The one-dimensional soft-Coulomb model of H₃⁺

Two electrons on a continuous line repel by w(r) = 1/√(r² + 1), in atomic units. Fixed nuclei of charges 1, 1 and 1 at x = −3.5, 0.5 and 3.5 attract each with v(x) = −1/√((x + 3.5)² + 1) − 1/√((x − 0.5)² + 1) − 1/√((x − 3.5)² + 1). E is the lowest singlet, and E′ the lowest triplet. Nuclear repulsion is not included.

Bounds, including those on v, orbital energies and Onsager's cost, are rounded outwards (lower ones down, upper ones up). Gaps come from the printed numbers.

Cutting the line at ±11 with Neumann conditions can only lower E, and v ≥ −0.296 outside. With one or two electrons out there, their repulsion dropped and the rest bounded as below, the energy is at least −1.316 − 0.296 = −1.612 or −2 × 0.296 = −0.592. So a lower bound for |x| < 11 holds on the whole line, up to −1.612.

At the nuclei, v(−3.5) = −1 − 1/√17 − 1/√50 = −1.384, v(0.5) = −1/√17 − 1 − 1/√10 = −1.559 and v(3.5) = −1/√50 − 1/√10 − 1 = −1.458. Inside the cuts, orbitals 1 to 5 have energies of at least −1.316, −1.121, −1.004, −0.694, −0.513. Dropping w gives E ≥ −2 × 1.316 = −2.632.

Onsager: w is positive definite, so the two electrons with countercharges 0.5, 0.7 and 0.5 at −3.5, 0.5 and 3.5 have energy ≥ 0, self-terms included. In place of their repulsion, v becomes −0.5/√((x + 3.5)² + 1) − 0.3/√((x − 0.5)² + 1) − 0.5/√((x − 3.5)² + 1), at a cost of ½(2 + 0.5² + 0.7² + 0.5²)w(0) + 0.35w(3) + 0.35w(4) + 0.25w(7) ≤ 1.726. The new levels inside the cuts give E ≥ −2 × 0.520 − 1.726 = −2.766, worse than dropping w.

A preliminary trial state gives E ≤ −2.2. Bazley's inequality w ≥ P[P(w + c)⁻¹P]⁻¹P − c holds for any projection P and shift c > 0. If P keeps the orbital products with energy under the cutoff −2.2 + c, all others stay at or above −2.2, and a finite matrix gives the bound. For the orbitals (1,1) alone, ⟨w⟩ ≈ 0.596 would become 1/1.526 − 0.15 ≈ 0.505 at c = 0.15. The cutoff −2.05 keeps five singlets and gives −2.208. The final trial state's main configurations in the first eight orbitals have these uncertified weights.
orbitals | energy | in that matrix's lowest state | in the final trial state
(1,1) | −2 × 1.316 = −2.632 | 0.4302 | 0.4207
(1,3) | −1.316 − 1.004 = −2.320 | 0.2539 | 0.2557
(1,2) | −1.316 − 1.121 = −2.437 | 0.1954 | 0.1988
(2,2) | −2 × 1.121 = −2.242 | 0.1184 | 0.1215
(2,3) | −1.121 − 1.004 = −2.125 | 0.0020 | 0.0021
(1,5) | −1.316 − 0.513 = −1.829 | left out | 0.0006
(2,4) | −1.121 − 0.694 = −1.815 | left out | 0.0003
all others | – | 0.0001 | 0.0003

Rayleigh–Ritz with walls at ±11 gives upper bounds, and gaps are relative to w's effect, 0.426.
c | cutoff | Neumann states | lower | upper | gap | time
0.15 | −2.05 | 5 | −2.2072 | −2.2052 | 0.47% | 40 ms
0.7 | −1.5 | 16 | −2.20654 | −2.20619 | 0.082% | 50 ms
1.5 | −0.7 | 43 | −2.206448 | −2.206375 | 0.017% | 50 ms
3 | 0.8 | 108 | −2.206428 | −2.206412 | 0.0038% | 60 ms
At the fixed cutoff −0.7, c = 0.075 gives −2.206643, c = 0.75 gives −2.206492, c = 1.5 gives −2.206448 and c = 1.65 gives only the omitted states' −0.7 − 1.65 = −2.35. Altogether −2.206428 ≤ E ≤ −2.206412.

The same method encloses the other state.
state | bound without w (inside the cuts) | main orbitals and weight | lower | upper | minus E
lowest triplet | −2.437 | (1,2), 86% | −2.191289 | −2.191275 | [0.015123, 0.015153]

Moving the three nuclei gives:
spacings | nuclear repulsion | that plus E | E′ − E
3, 2 | w(2) + w(3) + w(5) = 0.9596 | [−1.58348, −1.58346] | [0.06693, 0.06695]
3.5, 2.5 | w(2.5) + w(3.5) + w(6) = 0.8105 | [−1.54595, −1.54594] | [0.03251, 0.03253]
4, 3 | w(3) + w(4) + w(7) = 0.7001847 | [−1.506244, −1.506227] | [0.015123, 0.015153]
4.5, 3.5 | w(3.5) + w(4.5) + w(8) = 0.6157 | [−1.46975, −1.46974] | [0.00678, 0.00681]
5.5, 4.5 | w(4.5) + w(5.5) + w(10) = 0.4953 | [−1.41308, −1.41307] | [0.00123, 0.00126]
The total rises at each step outwards.